A Delsarte–Yudin test of an eigenspace embedding of the block graph of a Steiner system S(2, 3, 19) as a ground state of 1/r² on S³⁷

N = 57 classical particles lie on the unit sphere in ℝ³⁸, and r is the chord between two. The energy E sums 1/r² over all 1596 pairs, and E₀ is its minimum. The candidate is the vertices of the block graph of a Steiner system S(2, 3, 19), which is distance-regular with intersection array {24, 12; 1, 9}, projected on the eigenspace −3 of its adjacency matrix and normalized.

Bounds are rounded outwards (lower ones down, upper ones up). Unlike other decimals, differences from a bound (also as percentages) use its printed value.

A vertex has 24, 32 others at graph distances 1, 2. The eigenvalue equation for the inner products t_i at distance i reads 24t₁ = −3, 1 + 11t₁ + 12t₂ = −3t₁, so they are −1/8, 1/16. Their squares sum to 3/2 over all vertices, which confirms the dimension 57/(3/2) = 38.

With t = x·y = 1 − r²/2, a pair has f(t) = 1/(2 − 2t). The zonal polynomials of S³⁷ are P₁ = t, P₂ = (38t² − 1)/37, P₃ = (40t³ − 3t)/37, … Decimals are calculated from unrounded values, and then rounded.
t | partners n | f | P₂ | P₃
−1/8 | 24 | 4/9 | −13/1184 | 19/2368
1/16 | 32 | 8/15 | −109/4736 | −91/18944
So E/N = ½ Σ n f = 208/15. The candidate's structure factors S_k = 1 + Σ n P_k are S₁ = 0, S₂ = 0, S₃ = 615/592, so it's a 2-design. Any configuration's S_k are sums of squares, and for h = Σ c_k P_k,
2E/N = 57c₀ − h(1) + Σ n (f − h) + Σ_(k≥1) c_k S_k.
A bound needs h ≤ f and c₁, c₂, … ≥ 0.

Interpolating f at its own −1/8, −1/8, 1/16, 1/16 gives Newton coefficients 4/9, 32/81, 512/1215, 8192/18225, and h = 177736/346275 + (5408/10125) P₁ + (18944/38475) P₂ + (37888/91125) P₃. It proves E₀/N ≥ 13.6506, and misses the candidate by (c₃S₃)/2 ≈ 0.216.

In an ideal 2-design, the 56 partners would have Σt = −1, Σt² = 1/2. Radau quadrature puts them at −1 and the root of 110t + 1, that is at −1, −0.0091, with weights 0.5, 55.5. Let h touch f nearby. The divided differences of f at −1, 0, 0 are
order 0: 1/4, 1/2, 1/2
order 1: 1/4, 1/2
order 2: 1/4
Newton's products expand as
t + 1 = 1 + P₁
(t + 1)t = 1/38 + P₁ + (37/38) P₂
So h = 77/152 + (1/2) P₁ + (37/152) P₂. The slack f − h = (1/4)(t + 1)t²/(1 − t) is nonnegative on [−1, 1). Hence E₀/N ≥ (57c₀ − h(1))/2 = (57 × 77/152 − 5/4)/2, and
13.8125 ≤ E₀/N ≤ 13.8667.

These bounds differ by 0.0542, which is 10% of the 0.533 saved over random positions. Of the slack, 67.3% comes from t = −1/8 and 32.7% from t = 1/16. The candidate is not a ground state: numerical descent reaches a verified E/N ≤ 13.8334, which is below the candidate's E/N by 0.0333, or 61% of the gap. So 13.8125 ≤ E₀/N ≤ 13.8334.

Lower degrees give 13.75 (degree 1, contacts at −0.018).